CH₃ torsion in methyl selenocyanate: the A–E splitting

The CH₃ group of methyl selenocyanate (SMILES C[Se]C#N) turns about its C–Se bond. In cm⁻¹, on 2π-periodic functions,

H = −5.3 d²/dφ² + V, V = 460(1 − cos 3φ)/2 − 2(1 − cos 6φ)/2.

V was fitted to MP2/def2-TZVPP energies along a relaxed scan, and F = 5.3 comes from the reduced moment of inertia; the rounded numbers define H.

H mixes the waves exp(imφ) only within a class of m modulo 3. Let E_A and E_E be the lowest levels for m ≡ 0 and m ≡ 1, and bound δ = E_E − E_A. All claims are about this model, not about experiment.

Bounds, including derived ones, are rounded outwards (lower ones down, upper ones up). Widths, ratios and the difference of two Ritz values come from the printed numbers.

With c = cos 3φ, V = 228 − 230c + 2c² ≥ 0. The positive function exp(bc) has local energy Hψ/ψ = V + 47.7(bc − b²(1 − c²)). At b = 1.4 that is 134.508 − 163.22c + 95.492c², least at c = 0.855, so by Barta's inequality both levels are at least 64.76.

In plane waves the diagonal is 5.3m² + 229, and m is coupled to m ± 3 by −115 and to m ± 6 by 0.5. For E_E keep the 5 waves m = −5, −2, 1, 4, 7, whose diagonal entries are 361.5, 250.2, 234.3, 313.8, 488.7. The lowest eigenvector of this block is about (0.232, 0.586, 0.676, 0.369, 0.101), and gives E_E ≤ 72.24.

Since V ≥ 0 and E_E ≤ 72.3, on the omitted waves H − E_E is at least the diagonal matrix 5.3m² − 72.3, which is 266.9 at m = −8, 457.7 at m = 10, 569 at m = −11 and 823.4 at m = 13, and larger beyond. Eliminating them (a Schur complement) therefore takes at most Σₘ H_am H_mb/(5.3m² − 72.3) from the block, as a matrix in a and b. The corners lose 115²/266.9 + 0.5²/569 = 49.551 at m = −5 and 115²/457.7 + 0.5²/823.4 = 28.895 at m = 7; the off-diagonal entries beside them lose −0.215 and −0.126, and the diagonal loses 0.000937 at m = −2 and 0.000546 at m = 4. With 68.80 subtracted from its diagonal, the lowered block has the positive pivots 243.1, 127.2, 61.97, 33.24, 0.39. So E_E ≥ 68.80.

Keeping more waves of least |m| in each class gives:

waves | E_A | E_E | δ | width/final δ | time
1 | ≤ 229.0 | ≤ 234.4 | no bound | – | 1 ms
3 | [21, 89] | [−116, 92] | [−205, 71] | 58000 | 7 ms
5 | [69.63, 71.63] | [68.80, 72.24] | [−2.9, 2.7] | 1200 | 20 ms
7 | [70.428, 70.469] | [70.419, 70.504] | [−0.05, 0.08] | 27 | 30 ms
9 | [70.43872, 70.43909] | [70.44334, 70.44433] | [0.0042, 0.0057] | 0.32 | 50 ms
11 | [70.4387816, 70.4387833] | [70.4435315, 70.4435371] | [0.0047482, 0.0047555] | 0.0015 | 70 ms
13 | [70.438781798, 70.438781803] | [70.443532313, 70.443532330] | [0.004750510, 0.004750532] | 4.6×10⁻⁶ | 100 ms

With 1 wave the omitted floor, 47.7 at |m| = 3, is not above the rounded upper bound 229, so E_A has no Schur bound. Barta's bound misses E_A by 5.7, or 1200 times δ, and the Schur bound overtakes it with 5 waves. The two levels' brackets separate with 9 waves. The difference of two Ritz values is no bound: with 7 waves it is 0.035. For methyl selenocyanate the splitting is 142.41 to 142.42 MHz, 0.000896 of the free rotor's value 5.3 cm⁻¹.

Changing one thing at a time:

change | waves | E_A | δ | lower end/0.004750510
CD₃ (F = 2.72) | 17 | [51.092, 51.093] | [3.050×10⁻⁵, 3.051×10⁻⁵] | 0.00642
CT₃ (F = 1.87) | 19 | [42.583, 42.584] | [7.954×10⁻⁷, 7.955×10⁻⁷] | 0.000167
cos 6φ term dropped | 13 | [70.941, 70.942] | [0.00466348, 0.00466352] | 0.982
coefficient 460 lowered to 390 | 13 | [64.521, 64.522] | [0.01115, 0.01116] | 2.35
coefficient 460 raised to 530 | 13 | [75.913, 75.914] | [0.002134, 0.002135] | 0.449

Without the term in cos 6φ H is Mathieu's operator with q = 460/47.7 ≈ 9.64361. The deep-well formula 286.2·√(2/π)·q^(3/4)·exp(−4√q) gives 0.005037, which is 1.08 times the certified 0.00466348.

Gaps and ratios use the printed bounds unless stated. Intermediate decimals and uncertified values are each rounded from full precision. The final splitting is the row with 13 waves.